Temple's inequality for the quantum dimer model on a graph of eight sites and 13 bonds

The bonds ⟨ij⟩ are 1–2, 1–3, 2–3, 2–4, 3–4, 3–5, 4–5, 4–6, 5–6, 5–7, 5–8, 6–8, 7–8. The states are the coverings of all sites by disjoint bonds. Each way of re-pairing two dimers has amplitude −t, and adds v to the energy of the covering that allows it. Enclose the lowest eigenvalue E₀ for
  (a) t = 1; v = −2
  (b) t = 3; v = 1
  (c) t = 3; v = 2
  (d) t = 3; v = −2

Bounds on energies and overlaps are rounded outwards (lower ones down, upper ones up). Percentages come from the rounded numbers as printed.

(a) No off-diagonal element is positive, so by Perron–Frobenius some ground state is nonnegative and has every symmetry. The amplitudes are ψ₁ on [1–2 3–4 5–6 7–8], ψ₂ on [1–2 3–4 5–7 6–8], ψ₃ on [1–2 3–5 4–6 7–8], ψ₄ on [1–3 2–4 5–6 7–8], ψ₅ on [1–3 2–4 5–7 6–8]. On the amplitudes, H acts as
  (Hψ)₁ = −6ψ₁ − ψ₂ − ψ₃ − ψ₄
  (Hψ)₂ = −ψ₁ − 4ψ₂ − ψ₅
  (Hψ)₃ = −ψ₁ − 2ψ₃
  (Hψ)₄ = −ψ₁ − 4ψ₄ − ψ₅
  (Hψ)₅ = −ψ₂ − ψ₄ − 4ψ₅

Delete row and column 1. What is left maps (2, 1, 2, 3) to (−11, −2, −11, −16), so none of its levels is below the smallest entry-by-entry ratio of the second vector to the first (Barta). By interlacing, the second level of these equations is at least β = −11/2. Then ⟨(H − E₀)(H − β)⟩ ≥ 0 gives E₀ ≥ ⟨H⟩ − σ²/(β − ⟨H⟩), for a state of variance σ² with ⟨H⟩ < β (Temple), while E₀ ≤ ⟨H⟩.

ψ = (4, 2, 1, 2, 1) has Hψ = (−29, −13, −6, −13, −8), and
  ⟨ψ|ψ⟩ = 16 + 4 + 1 + 4 + 1 = 26
  ⟨ψ|Hψ⟩ = −116 − 26 − 6 − 26 − 8 = −182
  ⟨Hψ|Hψ⟩ = 841 + 169 + 36 + 169 + 64 = 1279
So ⟨H⟩ = −182/26 = −7 and σ² = 1279/26 − (182/26)² ≈ 0.1923. In terms of the three sums, Temple's bound is (β⟨ψ|Hψ⟩ − ⟨Hψ|Hψ⟩)/(β⟨ψ|ψ⟩ − ⟨ψ|Hψ⟩), so E₀ ≥ [−(11/2)·(−182) − 1279]/[−(11/2)·26 + 182] = −278/39 ≥ −7.1283.

ψ = (14, 6, 3, 6, 4) has Hψ = (−99, −42, −20, −42, −28), and
  ⟨ψ|ψ⟩ = 196 + 36 + 9 + 36 + 16 = 293
  ⟨ψ|Hψ⟩ = −1386 − 252 − 60 − 252 − 112 = −2062
  ⟨Hψ|Hψ⟩ = 9801 + 1764 + 400 + 1764 + 784 = 14513
So ⟨H⟩ = −2062/293 ≤ −7.0375 and σ² = 14513/293 − (2062/293)² ≈ 0.0054. Then E₀ ≥ [−(11/2)·(−2062) − 14513]/[−(11/2)·293 + 2062] = −6344/901 ≥ −7.0411. This state's squared overlap with the ground state is at least (β − ⟨H⟩)/(β − E₀) (Eckart), and so by the lower bound at least 0.997.

Hence −7.0411 ≤ E₀ ≤ −7.0375, a gap of 0.35% of the trial energy's depth below the best unsymmetrized configuration (at −6). Numerically (uncertified) E₀ ≈ −7.03864, so the lower bound has 68% of the slack.

(b) Now
  (Hψ)₁ = 3ψ₁ − 3ψ₂ − 3ψ₃ − 3ψ₄
  (Hψ)₂ = −3ψ₁ + 2ψ₂ − 3ψ₅
  (Hψ)₃ = −3ψ₁ + ψ₃
  (Hψ)₄ = −3ψ₁ + 2ψ₄ − 3ψ₅
  (Hψ)₅ = −3ψ₂ − 3ψ₄ + 2ψ₅

Delete row and column 1. What is left maps (2, 1, 2, 3) to (−5, 1, −5, −6), so β = −5/2.

ψ = (2, 2, 1, 2, 2) has Hψ = (−9, −8, −5, −8, −8), and
  ⟨ψ|ψ⟩ = 4 + 4 + 1 + 4 + 4 = 17
  ⟨ψ|Hψ⟩ = −18 − 16 − 5 − 16 − 16 = −71
  ⟨Hψ|Hψ⟩ = 81 + 64 + 25 + 64 + 64 = 298
So ⟨H⟩ = −71/17 ≤ −4.1764 and σ² = 298/17 − (71/17)² ≈ 0.0865. Then E₀ ≥ [−(5/2)·(−71) − 298]/[−(5/2)·17 + 71] = −241/57 ≥ −4.2281.

ψ = (12, 11, 7, 11, 11) has Hψ = (−51, −47, −29, −47, −44), and
  ⟨ψ|ψ⟩ = 144 + 121 + 49 + 121 + 121 = 556
  ⟨ψ|Hψ⟩ = −612 − 517 − 203 − 517 − 484 = −2333
  ⟨Hψ|Hψ⟩ = 2601 + 2209 + 841 + 2209 + 1936 = 9796
So ⟨H⟩ = −2333/556 ≤ −4.1960 and σ² = 9796/556 − (2333/556)² ≈ 0.0119. Then E₀ ≥ [−(5/2)·(−2333) − 9796]/[−(5/2)·556 + 2333] = −7927/1886 ≥ −4.2031. This state's squared overlap with the ground state is at least 0.995.

Hence −4.2031 ≤ E₀ ≤ −4.1960, a gap of 0.14% of the trial energy's depth below the best unsymmetrized configuration (at 1). Numerically E₀ ≈ −4.19752, so the lower bound has 79% of the slack.

(c) Now
  (Hψ)₁ = 6ψ₁ − 3ψ₂ − 3ψ₃ − 3ψ₄
  (Hψ)₂ = −3ψ₁ + 4ψ₂ − 3ψ₅
  (Hψ)₃ = −3ψ₁ + 2ψ₃
  (Hψ)₄ = −3ψ₁ + 4ψ₄ − 3ψ₅
  (Hψ)₅ = −3ψ₂ − 3ψ₄ + 4ψ₅

Delete row and column 1. What is left maps (2, 1, 2, 3) to (−1, 2, −1, 0), so β = −1/2.

ψ = (4, 4, 3, 4, 4) has Hψ = (−9, −8, −6, −8, −8), and
  ⟨ψ|ψ⟩ = 16 + 16 + 9 + 16 + 16 = 73
  ⟨ψ|Hψ⟩ = −36 − 32 − 18 − 32 − 32 = −150
  ⟨Hψ|Hψ⟩ = 81 + 64 + 36 + 64 + 64 = 309
So ⟨H⟩ = −150/73 ≤ −2.0547 and σ² = 309/73 − (150/73)² ≈ 0.0107. Then E₀ ≥ [−(1/2)·(−150) − 309]/[−(1/2)·73 + 150] = −468/227 ≥ −2.0617. This state's squared overlap with the ground state is at least 0.995.

Hence −2.0617 ≤ E₀ ≤ −2.0547, a gap of 0.17% of the trial energy's depth below the best unsymmetrized configuration (at 2). Numerically E₀ ≈ −2.05600, so the lower bound has 81% of the slack.

(d) Now
  (Hψ)₁ = −6ψ₁ − 3ψ₂ − 3ψ₃ − 3ψ₄
  (Hψ)₂ = −3ψ₁ − 4ψ₂ − 3ψ₅
  (Hψ)₃ = −3ψ₁ − 2ψ₃
  (Hψ)₄ = −3ψ₁ − 4ψ₄ − 3ψ₅
  (Hψ)₅ = −3ψ₂ − 3ψ₄ − 4ψ₅

Delete row and column 1. What is left maps (2, 1, 2, 3) to (−17, −2, −17, −24), so β = −17/2.

ψ = (3, 2, 1, 2, 2) has Hψ = (−33, −23, −11, −23, −20), and
  ⟨ψ|ψ⟩ = 9 + 4 + 1 + 4 + 4 = 22
  ⟨ψ|Hψ⟩ = −99 − 46 − 11 − 46 − 40 = −242
  ⟨Hψ|Hψ⟩ = 1089 + 529 + 121 + 529 + 400 = 2668
So ⟨H⟩ = −242/22 = −11 and σ² = 2668/22 − (242/22)² ≈ 0.2727. Then E₀ ≥ [−(17/2)·(−242) − 2668]/[−(17/2)·22 + 242] = −611/55 ≥ −11.1091.

ψ = (9, 6, 3, 6, 5) has Hψ = (−99, −66, −33, −66, −56), and
  ⟨ψ|ψ⟩ = 81 + 36 + 9 + 36 + 25 = 187
  ⟨ψ|Hψ⟩ = −891 − 396 − 99 − 396 − 280 = −2062
  ⟨Hψ|Hψ⟩ = 9801 + 4356 + 1089 + 4356 + 3136 = 22738
So ⟨H⟩ = −2062/187 ≤ −11.0267 and σ² = 22738/187 − (2062/187)² ≈ 0.0046. Then E₀ ≥ [−(17/2)·(−2062) − 22738]/[−(17/2)·187 + 2062] = −386/35 ≥ −11.0286. This state's squared overlap with the ground state is at least 0.999.

Hence −11.0286 ≤ E₀ ≤ −11.0267, a gap of 0.038% of the trial energy's depth below the best unsymmetrized configuration (at −6). Numerically E₀ ≈ −11.02741, so the lower bound has 63% of the slack.